Intermediate Hamiltonians for the tanh-regularized Coulomb potential

In the continuum in three dimensions, H = −½∇² + V(r) in atomic units, with V(r) = −tanh(0.5r)/r. Bound the lowest level E with ℓ = 2 and with ℓ = 3, by splitting off a solvable Coulomb Hamiltonian H₀ and projecting the rest on N functions. Errors, in brackets, are relative to the binding energy.

Bounds are rounded outwards (lower ones down, upper ones up), and the Sturmians' κ and Z in the safe direction. Errors come from the printed numbers.

Write H = H₀ + W with W > 0. By Cauchy–Schwarz, W ≥ Σ|i⟩(B⁻¹)ᵢⱼ⟨j| for any N functions, where Bᵢⱼ = ⟨i|1/W|j⟩. Bazley takes H₀'s lowest eigenstates, so the levels are bounded below by those of an N×N matrix, but capped at the first level of H₀ that is left out. Ritz's upper bound uses ⟨i|W|j⟩ in place of B⁻¹. Integrals and eigenvalues are enclosed in interval arithmetic, and errors are measured from the middle of a validated node count's interval. The tables give that matrix's lowest eigenvalue, the cap, and the resulting bounds.

For ℓ = 2, −0.054802105 < E < −0.054802104, and the next level is between −0.030860 and −0.030859. The base potential −1.05/r leaves W = 1.05/r − tanh(0.5r)/r. H₀'s levels begin −49/800, −441/12800 and −0.02205, and its first two reduced radial functions are r³e^(−7r/20) and (1 − 7r/80)r³e^(−21r/80). In the first, ⟨1/W⟩ ≈ 195.696, whose inverse 0.00510997 replaces ⟨W⟩ ≈ 0.00690851. For N = 2, with normalized functions, B ≈ [[195.6958, −67.20580], [−67.20580, 398.1829]] and B⁻¹ ≈ [[0.00542438, 0.000915534], [0.000915534, 0.00266593]].
N | matrix's lowest | cap | lower | Ritz | lower, next level
1 | −0.05614 | −441/12800 | −0.0562 (2.6%) | −0.05434 (0.84%) | −0.0345 (12%)
2 | −0.05586 | −0.02205 | −0.0559 (2.0%) | −0.05454 (0.48%) | −0.03176 (2.9%)
3 | −0.055768 | −49/3200 | −0.05577 (1.8%) | −0.05459 (0.39%) | −0.03158 (2.3%)
4 | −0.055724 | −9/800 | −0.05573 (1.7%) | −0.05460 (0.37%) | −0.03152 (2.1%)
6 | −0.055684 | −49/7200 | −0.05569 (1.6%) | −0.05462 (0.33%) | −0.03147 (2.0%)

The deeper base −2.9/r, tuned for N = 6, has the levels −841/1800, −841/3200 and −0.1682. In its lowest state, ⟨1/W⟩ ≈ 1.844943, whose inverse 0.542022 replaces ⟨W⟩ ≈ 0.657736. For N = 2, with normalized functions, B ≈ [[1.844943, −0.6386656], [−0.6386656, 3.793187]] and B⁻¹ ≈ [[0.575569, 0.0969096], [0.0969096, 0.279947]].
N | matrix's lowest | cap | lower | Ritz | lower, next level
1 | 0.0748 | −841/3200 | −0.263 (380%) | 0.191 (449%) | −0.263 (752%)
2 | −0.04436 | −0.1682 | −0.169 (208%) | −0.0386 (30%) | −0.169 (448%)
3 | −0.054401 | −841/7200 | −0.1169 (113%) | −0.05405 (1.4%) | −0.1169 (279%)
4 | −0.05480469 | −841/9800 | −0.0859 (57%) | −0.0547926 (0.017%) | −0.0859 (178%)
6 | −0.05480620 | −841/16200 | −0.0548062 (0.0075%) | −0.0547962 (0.011%) | −0.0520 (69%)
The cap sets the lower bound on E at N = 1, 2, 3 and 4.

Bound Coulomb states are not complete, but the Sturmians Sₙ, which are r³ e^(−κr) times Laguerre polynomials orthonormal in the weight 1/r, are. With a base −Z/r, they make H₀ + ½κ² diagonal, with entries κ(n + 3) − Z for n = 0, 1, …. Projecting W on Sₙ/r then proves E ≥ −½κ² if that diagonal plus B⁻¹ is positive, and no omitted entry is negative. Any Z ≥ 1 keeps W positive, and Z is taken about as large as the omitted entries allow. The Ritz column uses its own κ, at which −½κ² is its result. For N = 1, κ = 0.33126 and Z = 1.32 give the entries −0.32622 and 0.00504, and B⁻¹ ≈ 0.326232 lifts the first to 0.000012. For N = 2, κ = 0.331122 and Z = 1.65 give the entries −0.656634, −0.325512 and 0.00561. Then B ≈ [[1.5225926, −0.022442198], [−0.022442198, 1.5042617]], and the sum [[0.00028496, 0.0098006], [0.0098006, 0.33941]] has determinant 6.7×10⁻⁷.
N | κ | Z | lower | Sturmian Ritz | time
1 | 0.33126 | 1.32 | −0.054867 (0.12%) | −0.054717 (0.16%) | 0.2 s
2 | 0.331122 | 1.65 | −0.054821 (0.034%) | −0.054754 (0.088%) | 0.5 s
3 | 0.331085 | 1.98 | −0.0548087 (0.012%) | −0.054778 (0.044%) | 0.8 s
4 | 0.3310721 | 2.3 | −0.0548044 (0.0042%) | −0.054790 (0.022%) | 1.0 s
6 | 0.33106623 | 2.9 | −0.05480243 (0.00059%) | −0.0547997 (0.0044%) | 1.6 s
From below, four Sturmians beat the best result with six bound states.

For ℓ = 3, −0.031231771 < E < −0.031231770, and the next level is between −0.019986 and −0.019985. With the base −1.05/r, H₀'s levels begin −441/12800, −0.02205 and −49/3200, and its first two reduced radial functions are r⁴e^(−21r/80) and (1 − 21r/400)r⁴e^(−21r/100). In the first, ⟨1/W⟩ ≈ 342.582, whose inverse 0.00291901 replaces ⟨W⟩ ≈ 0.00330671. For N = 2, with normalized functions, B ≈ [[342.5821, −101.4913], [−101.4913, 599.8055]] and B⁻¹ ≈ [[0.00307306, 0.000519983], [0.000519983, 0.00175519]].
N | matrix's lowest | cap | lower | Ritz | lower, next level
1 | −0.031534 | −0.02205 | −0.03154 (0.99%) | −0.031146 (0.27%) | −0.0221 (11%)
2 | −0.031404 | −49/3200 | −0.03141 (0.57%) | −0.031204 (0.089%) | −0.02028 (1.5%)
3 | −0.031366 | −9/800 | −0.03137 (0.44%) | −0.031214 (0.057%) | −0.02017 (0.92%)
4 | −0.031348 | −441/51200 | −0.03135 (0.38%) | −0.031218 (0.044%) | −0.02014 (0.77%)
6 | −0.031332 | −0.0055125 | −0.03134 (0.35%) | −0.031220 (0.038%) | −0.02011 (0.62%)

The deeper base −2.4/r, tuned for N = 6, has the levels −0.18, −0.1152 and −0.08. In its lowest state, ⟨1/W⟩ ≈ 5.34019, whose inverse 0.187259 replaces ⟨W⟩ ≈ 0.212245. For N = 2, with normalized functions, B ≈ [[5.34019, −1.59372], [−1.59372, 9.36647]] and B⁻¹ ≈ [[0.197277, 0.0335670], [0.0335670, 0.112475]].
N | matrix's lowest | cap | lower | Ritz | lower, next level
1 | 0.00726 | −0.1152 | −0.1152 (269%) | 0.0323 (203%) | −0.1152 (476%)
2 | −0.02775 | −0.08 | −0.0800 (156%) | −0.0258 (17%) | −0.0800 (300%)
3 | −0.031107 | −72/1225 | −0.0588 (88%) | −0.03099 (0.77%) | −0.0588 (194%)
4 | −0.031232258 | −0.045 | −0.0450 (44%) | −0.0312298 (0.0063%) | −0.0450 (125%)
6 | −0.031232555 | −0.0288 | −0.03123256 (0.0025%) | −0.0312305 (0.0041%) | −0.0288 (44%)
The cap sets the lower bound on E at N = 1, 2, 3 and 4.

With Sturmians, the entries are κ(n + 4) − Z. For N = 1, κ = 0.249932 and Z = 1.24 give the entries −0.240272 and 0.00966, and B⁻¹ ≈ 0.24027228 lifts the first to 2.8×10⁻⁷. For N = 2, κ = 0.2499291 and Z = 1.49 give the entries −0.4902836, −0.2403545 and 0.0095746. Then B ≈ [[2.03963306, −0.00220258849], [−0.00220258849, 2.03658939]], and the sum [[1.2397×10⁻⁶, 0.00053025], [0.00053025, 0.25066]] has determinant 3.0×10⁻⁸.
N | κ | Z | lower | Sturmian Ritz | time
1 | 0.249932 | 1.24 | −0.0312331 (0.0043%) | −0.03123125 (0.0017%) | 0.2 s
2 | 0.2499291 | 1.49 | −0.03123228 (0.0016%) | −0.03123135 (0.0013%) | 0.4 s
3 | 0.24992807 | 1.74 | −0.03123203 (0.00083%) | −0.03123142 (0.0011%) | 0.7 s
From below, two Sturmians beat the best result with six bound states.